A stack of three layers of electrons

Fermions with the Coulomb interaction fill parallel planes, each with density 1/(πr_s²) and a neutralizing background in that plane, with no tunnelling. In Hartree units, we bound the ground-state energy per particle, ε, for d = 0.6, 3 and 5.

Layer | Height z | Charge | r_s | Flavours | Mass
1 | 0 | −1 | 1.5 | 6 | 1
2 | d | −1 | 2 | 2 | 1
3 | 3d | −1 | 3 | 2 | 1

Bounds on ε are rounded outwards (lower ones down, upper ones up). Gaps and the trial's gain come from the printed numbers.

A layer with ν flavours has kinetic energy at least t = 1/(ν m r_s²), and its Fermi sea has the exchange energy −8/(3π√ν r_s). From above, each layer is independently a sea, a polarized sea or a crystal (a polarized determinant of Gaussians on a triangular lattice). Let x be its share of the particles.

Layer | Share x | t | Exchange | Best state | Kinetic | Potential
1 | 16/29 | 0.0741 | −0.231 | sea | 0.0741 | −0.2310
2 | 9/29 | 0.1250 | −0.300 | sea | 0.1250 | −0.3001
3 | 4/29 | 0.0556 | −0.200 | polarized | 0.1111 | −0.2829
So Σxt = 0.0873 and ε ≤ −0.164.

From below (Onsager, Lieb–Narnhofer), smear each charge of layer i, and its background, over a ball of radius Rᵢ, and let zᵢⱼ be the layers' distances. By Newton's theorem that can only lower repulsion. The smeared energy is positive, once the self-energies 3x/(5R) are added. A sheet's potential is −2πn|z|, so unsmearing the backgrounds costs xᵢ⟨|zᵢⱼ + h − h′| − zᵢⱼ⟩/r_s,j² for each ordered pair of layers, h and h′ being heights in their balls. Within a layer that's 18xR/(35r_s²). For hollow shells 3/5 and 18/35 become 1/2 and 2/3.

d = 0.6 | 1 | 2 | 3
R | 1.33 | 1.34 | 1.84
R/r_s | 0.89 | 0.67 | 0.61
self-energy | 0.2489 | 0.1390 | 0.0450
own background | 0.1677 | 0.0535 | 0.0145
The overlap 1–2 (1.33 + 1.34 > 0.6) costs 0.0669, 2–3 (1.34 + 1.84 > 1.2) costs 0.0079 and 1–3 (1.33 + 1.84 > 1.8) costs 0.0027. So ε ≥ 0.0873 − 0.4329 − 0.2357 − 0.0775, which certifies −0.659.

d = 3 | 1 | 2 | 3
R | 1.61 | 2.13 | 3.24
R/r_s | 1.1 | 1.1 | 1.1
self-energy | 0.2056 | 0.0874 | 0.0255
own background | 0.2030 | 0.0850 | 0.0255
The overlap 1–2 (1.61 + 2.13 > 3) costs 0.0002. So ε ≥ 0.0873 − 0.3185 − 0.3135 − 0.0002, which certifies −0.545.

d = 5 | 1 | 2 | 3
R | 1.62 | 2.16 | 3.24
R/r_s | 1.1 | 1.1 | 1.1
self-energy | 0.2043 | 0.0862 | 0.0255
own background | 0.2043 | 0.0862 | 0.0255
No two layers' balls overlap. So ε ≥ 0.0873 − 0.3160 − 0.3160, which certifies −0.545.

ε ≥ | d = 0.6 | d = 3 | d = 5
equal shells | −0.699 (R = 1.11) | −0.585 (R = 1.49) | −0.585 (R = 1.49)
unequal shells | −0.693 | −0.570 | −0.570
unequal balls | −0.659 | −0.545 | −0.545
best gap/0.251, the trial's gain over Σxt | 197% | 152% | 152%